The Neumann gap of a polyomino of 22 squares

· · A B · · · · ·
· · C · · · · · ·
· · D E · · F · ·
· · G H I J K L M
N O P · · Q · R ·
S T · · · U · · ·
· V · · · · · · ·

With ∂ψ/∂n = 0 on the boundary of these 22 unit squares, the continuum −∇² has λ₁ = 0. Bound λ₂. Where does the comparison with a graph lose?

Bounds are rounded outwards (lower ones down, upper ones up). Widths come from the printed bounds.

Let m be the mean of ψ on a square. Over adjacent pairs, Σ(m − m′)² ≤ ∫|∇ψ|², and the variance within the squares is at most ∫|∇ψ|²/π². Adding the variances between and within them gives 1/λ₂ ≤ 1/a + 1/π², where a is the gap of the squares' graph Laplacian.

Dropping DG and ST leaves a tree. Join every pair of squares by its path. By Cauchy–Schwarz, 22/a is at most the largest total length of the paths through one link.

link | smaller side | sizes | each side's summed distances to it | total length
HI | FIJKLMQRU | 9, 13 | 22, 39 | 9×13 + 13×22 + 9×39 = 754
IJ | FJKLMQRU | 8, 14 | 14, 52 | 8×14 + 14×14 + 8×52 = 724
GH | GNOPSTV | 7, 15 | 17, 46 | 7×15 + 15×17 + 7×46 = 682
GP | NOPSTV | 6, 16 | 11, 61 | 6×16 + 16×11 + 6×61 = 638
OP | NOSTV | 5, 17 | 6, 77 | 5×17 + 17×6 + 5×77 = 572
JK | FKLMR | 5, 17 | 6, 69 | 5×17 + 17×6 + 5×69 = 532
EH | ABCDE | 5, 17 | 10, 55 | 5×17 + 17×10 + 5×55 = 530
DE | ABCD | 4, 18 | 6, 72 | 4×18 + 18×6 + 4×72 = 468
CD | ABC | 3, 19 | 3, 90 | 3×19 + 19×3 + 3×90 = 384
KL | LMR | 3, 19 | 2, 87 | 3×19 + 19×2 + 3×87 = 356
AC | AB | 2, 20 | 1, 109 | 2×20 + 20×1 + 2×109 = 278
NO | NS | 2, 20 | 1, 97 | 2×20 + 20×1 + 2×97 = 254
OT | TV | 2, 20 | 1, 97 | 2×20 + 20×1 + 2×97 = 254
JQ | QU | 2, 20 | 1, 77 | 2×20 + 20×1 + 2×77 = 214
AB | B | 1, 21 | 0, 129 | 21 + 129 = 150
NS | S | 1, 21 | 0, 117 | 21 + 117 = 138
TV | V | 1, 21 | 0, 117 | 21 + 117 = 138
LM | M | 1, 21 | 0, 107 | 21 + 107 = 128
LR | R | 1, 21 | 0, 107 | 21 + 107 = 128
QU | U | 1, 21 | 0, 97 | 21 + 97 = 118
FK | F | 1, 21 | 0, 91 | 21 + 91 = 112

So a ≥ 11/377 and λ₂ ≥ 0.0290. The full Laplacian has the diagonal (2, 1, 2, 3, 2, 1, 3, 3, 2, 3, 3, 3, 1, 2, 3, 2, 2, 1, 2, 3, 1, 1). With 0.0497 taken off it, the pivots are 1.95, 0.438, 0.837, 1.76, 1.38, 0.950, 2.15, 1.30, 1.18, 2.10, 1.42, 2.25, 0.505, 1.95, 2.44, 0.385, 0.965, −0.073, 1.43, 2.19, 0.876, 0.0012. Only R's is negative, so a > 0.0497 and λ₂ ≥ 0.0494. From above, try a bilinear ψ with these corner values:

  ·   ·  −9  −9  −9   ·   ·   ·   ·   ·
  ·   ·  −9  −9  −9   ·   ·   ·   ·   ·
  ·   ·  −8  −7  −5   ·  19  18   ·   ·
  ·   ·  −8  −6  −2   8  16  19  22  23
−17 −16 −12  −8   0  10  14  21  22  23
−17 −16 −14 −12   ·  14  13  22  22   ·
−17 −17 −17   ·   ·  14  14   ·   ·   ·
  · −18 −18   ·   ·   ·   ·   ·   ·   ·

Summed from A to V, ∫|∇ψ|² = (0 + 0 + 16 + 16 + 82 + 28 + 112 + 232 + 624 + 232 + 166 + 34 + 6 + 6 + 64 + 112 + 52 + 4 + 4 + 34 + 4 + 6)/6 = 917/3, ∫ψ² = (2916 + 2916 + 2458 + 1900 + 940 + 11674 + 2656 + 688 + 888 + 5296 + 11104 + 15892 + 18228 + 9804 + 7600 + 4816 + 5872 + 17032 + 10102 + 9232 + 6808 + 11028)/36 = 79925/18 and ∫ψ = −1/2. Without its mean, ψ gives λ₂ ≤ 0.0689. On triangles of diameter h, Crouzeix–Raviart elements with Liu's correction, and conforming linear ones, give these lower and upper bounds:

h | edges | lower | upper | width/upper | time
1 | 153 | 0.0541 | 0.0696 | 22% | 10 ms
1/2 | 570 | 0.0582 | 0.0645 | 9.8% | 30 ms
1/4 | 2196 | 0.0599 | 0.0625 | 4.2% | 60 ms
1/8 | 8616 | 0.06071 | 0.06171 | 1.6% | 0.4 s (also bounding λ₃ to λ₆)

Test each step on an accurate normalized trial state, of energy 0.06120 (uncertified). Its Σ(m − m′)² is 0.05069, which is 83% of that energy. Its means carry 99.5% of the norm, and their Rayleigh quotient on the graph is 0.0509, against a ≈ 0.0498. The largest jumps in m are 0.12 at HI, 0.11 at IJ, 0.079 at JK and 0.070 at GH.